Moment hierarchy for the transverse-field Ising ferromagnet on a bond-depleted simple cubic lattice, J = (−1, −0.5, −0.5), h = 3.5

Spins 1/2 with Pauli matrices X, Y, Z sit on an infinite simple cubic lattice with 1/6 of its bonds removed. Its 3D cell has eight sites (A1 to A4, B1 to B4), and B3(1,0,0) is B3 shifted by (1,0,0) cells. Each cell's 20 bonds form three symmetry classes:
class 1, J₁ = −1: A1–B3, A1–B3(1,0,0), A2–B2, A2–B2(1,0,0), A3–B1, A3–B1(−1,0,0), A4–B4, A4–B4(−1,0,0) (making chains)
class 2, J₂ = −0.5: A1–B1, A1–B4, A2–B1, A2–B4, A3–B2, A3–B3, A4–B2, A4–B3 (making squares)
class 3, J₃ = −0.5: A1–A3(1,0,1), A1–A4(0,−1,0), A2–A3(1,1,0), A2–A4(0,0,−1) (making squares)
H = Σ J ZᵢZⱼ − h Σ Xᵢ counts each bond once, with h = 3.5. Bound the ground-state energy per site, e.

Bounds and proved ranges are rounded outwards (lower ends down, upper ends up). Gaps and percentages come from the printed numbers.

Let z₁, z₂, z₃ be the means of ⟨ZZ⟩ over each class and x(A), x(B) those of ⟨X⟩ over each letter's sites. Then e = −z₁ − 0.5 z₂ − 0.25 z₃ − 1.75 x(A) − 1.75 x(B). Squares give a first bound. Products are symmetrized, so that anticommuting strings cancel, and a string outside H is bounded by ±1.
Call A1 site 0 and B3, B3(1,0,0), B1, B4, A4(0,−1,0), A3(1,0,1) sites 1 to 6, with T₁ = Z₀Z₁+Z₀Z₂, T₂ = Z₀Z₃+Z₀Z₄, T₃ = Z₀Z₅+Z₀Z₆ and T₄ = X₀. For V = −1.12 + 0.11 T₁ + 0.07 T₂ + 0.07 T₃ + T₄,
  0 ≤ V² = 1.2544 − 0.2464 T₁ − 0.1568 T₂ − 0.1568 T₃ − 2.24 T₄ + 0.0121 T₁² + 0.0154 T₁T₂ + 0.0154 T₁T₃ + 0.22 T₁T₄ + 0.0049 T₂² + 0.0098 T₂T₃ + 0.14 T₂T₄ + 0.0049 T₃² + 0.14 T₃T₄ + T₄².
On average T₁ = 2z₁, T₂ = 2z₂, T₃ = 2z₃, T₄ = x(A), T₁² ≤ 4, T₁T₂ ≤ 4, T₁T₃ ≤ 4, T₁T₄ = 0, T₂² ≤ 4, T₂T₃ ≤ 4, T₂T₄ = 0, T₃² ≤ 4, T₃T₄ = 0 and T₄² = 1, so −0.4928 z₁ − 0.3136 z₂ − 0.3136 z₃ − 2.24 x(A) ≥ −2.5044.
Call B1 site 0 and A3, A3(1,0,0), A1, A2 sites 1 to 4, with T₁ = Z₀Z₁+Z₀Z₂, T₂ = Z₀Z₃+Z₀Z₄ and T₃ = X₀. For V = −1.12 + 0.18 T₁ + 0.07 T₂ + T₃,
  0 ≤ V² = 1.2544 − 0.4032 T₁ − 0.1568 T₂ − 2.24 T₃ + 0.0324 T₁² + 0.0252 T₁T₂ + 0.36 T₁T₃ + 0.0049 T₂² + 0.14 T₂T₃ + T₃².
On average T₁ = 2z₁, T₂ = 2z₂, T₃ = x(B), T₁² ≤ 4, T₁T₂ ≤ 4, T₁T₃ = 0, T₂² ≤ 4, T₂T₃ = 0 and T₃² = 1, so −0.8064 z₁ − 0.3136 z₂ − 2.24 x(B) ≥ −2.5044.
Multiplying by 0.78125 and 0.7626 and adding gives e ≥ −3.86642 + R, with the remainder R = −0.00004 z₁ − 0.01585 z₂ − 0.005 z₃ − 0.04178 x(B) (rounded away from zero). Since z₁ ≤ 1, z₂ ≤ 1, z₃ ≤ 1 and x(B) ≤ 1, R ≥ −0.06267. So e ≥ −3.9291.

Any state bounds e from above. These repeat a unit along the given cell vectors, perhaps with commuting or disjoint gates on top, so that interval arithmetic can evaluate them on the infinite lattice.
optimized unit | repeated by | e ≤
eight unentangled spins | (1,0,0) (0,1,0) (0,0,1) | −3.5002
eight spins with 20 commuting gates exp(−iθSᶻSᶻ), one a bond, in local axes | (1,0,0) (0,1,0) (0,0,1) | −3.5950
one 16-site cluster | (1,1,−1) (1,0,1) (0,1,0) | −3.5712
two 12-site clusters joined by six 4-site gates | (1,1,1) (1,0,−1) (0,1,−1) | −3.5906

The matrix ⟨P†Q⟩ over any list of operators is positive semidefinite in every state. A ground state averaged over symmetries keeps its energy, so entries can be equated under translations and 16 point operations, and many vanish or coincide by spin symmetries and time reversal. Optimizing over the remaining entries, or moments, is a semidefinite program, whose dual certificate is verified in interval arithmetic. Lists are centred on A1 and B1, with 1 included, and reach is the sum of an operator's sites' distances from the centre, in bonds. For example, with A1, B3, B1, A4(0,−1,0) as sites 0 to 3, the matrix's real part includes
P \ Q | Z₀ | Z₁ | Z₂ | Z₃ | iY₀
Z₀ | 1 | z₁ | z₂ | z₃ | x(A)
Z₁ | z₁ | 1 | ⟨Z₁Z₂⟩ | ⟨Z₁Z₃⟩ | 0
Z₂ | z₂ | ⟨Z₁Z₂⟩ | 1 | ⟨Z₂Z₃⟩ | 0
Z₃ | z₃ | ⟨Z₁Z₃⟩ | ⟨Z₂Z₃⟩ | 1 | 0
iY₀ | x(A) | 0 | 0 | 0 | 1

rung | operators added (how many at each centre) | moments | e ≥ | relative gap to −3.5950 | uncertified z₁, z₂, z₃, x(A), x(B) | seconds
1 | X, Y, Z to reach 1 (21+15); H's own bond strings to reach 1 (6+4) | 56 | −3.6609 | 1.8% | 0.27, 0.21, 0.23, 0.91, 0.93 | <0.1
2 | X, Y, Z to reach 2 (69+60); H's own bond strings to reach 5 (86+80) | 752 | −3.6123 | 0.48% | 0.19, 0.12, 0.12, 0.95, 0.96 | 0.5
3 | other Pauli strings on bonds to reach 1 (48+32) | 1329 | −3.6090 | 0.39% | 0.17, 0.11, 0.11, 0.95, 0.96 | 1
4 | X, Y, Z to reach 4 (345+333) | 3382 | −3.6036 | 0.24% | 0.16, 0.09, 0.08, 0.96, 0.97 | 22

Starting from rung 3's −3.6090, each group of operators is either dropped or extended by one shell, and the extensions' gains were used to choose rung 4:
operators | e ≥ if dropped | next reach (how many) | moments | e ≥ if extended
X, Y, Z | −3.6458 | 3 (165+168) | 2131 | −3.6043
H's own bond strings | −3.6090 | 7 (196+192) | 2408 | −3.6090
other Pauli strings on bonds | −3.6123 | not run | – | –
Dropping X, Y, Z costs most, 0.0368 or 263% of that rung's gap. Of the extensions that were run, that of X, Y, Z gains most, 0.0047 or 34% of that rung's gap.

Rung 4 raises the −3.9291 worked out above to −3.6036, with a separate certificate that isn't printed. So −3.6036 ≤ e ≤ −3.5950, which is 0.0948 to 0.1034 below the unentangled state's −3.5002. Quantum Monte Carlo on 768 sites at temperature 1/10 gives an uncertified −3.6018 ± 0.0014. Minimizing and maximizing a mean under rung 3 and e ≤ −3.5950 bounds it too.
symmetry-averaged mean | rung 4, uncertified | best trial state | proved range
z₁ | 0.157 | 0.135 | 0.098 to 0.262
z₂ | 0.092 | 0.066 | 0.029 to 0.210
z₃ | 0.084 | 0.066 | not run
x(A) | 0.963 | 0.972 | not run
x(B) | 0.969 | 0.977 | 0.917 to 0.987
ZZ on A1–A2 (2 steps) | 0.030 | not run | −0.100 to 0.224
ZZ on A1–A3 (2 steps) | 0.044 | not run | −0.023 to 0.201
ZZ on A1–B2 (3 steps) | 0.021 | not run | −0.085 to 0.188
ZZ on A1–A2(0,−1,0) (3 steps) | 0.016 | not run | not run
ZZ on A1–B3(0,0,−1) (4 steps) | 0.007 | not run | not run

At other values of h, rung 3 and a state with commuting gates, its repeating unit and angles chosen afresh for each row, give these bounds, beside some of the rung's uncertified means:
h | e ≥ | e ≤ | relative gap | x(A) | x(B) | ZZ on A1–A2
0.5 | −1.7867 | −1.7864 | 0.017% | 0.13 | 0.17 | 0.98
1.5 | −2.0883 | −2.0805 | 0.37% | 0.42 | 0.50 | 0.82
2.5 | −2.7114 | −2.6823 | 1.1% | 0.76 | 0.81 | 0.41
4.5 | −4.5800 | −4.5748 | 0.11% | 0.98 | 0.98 | 0.03
5.5 | −5.5642 | −5.5616 | 0.047% | 0.99 | 0.99 | 0.01
7.5 | −7.5465 | −7.5454 | 0.015% | 0.99 | 0.99 | 0.01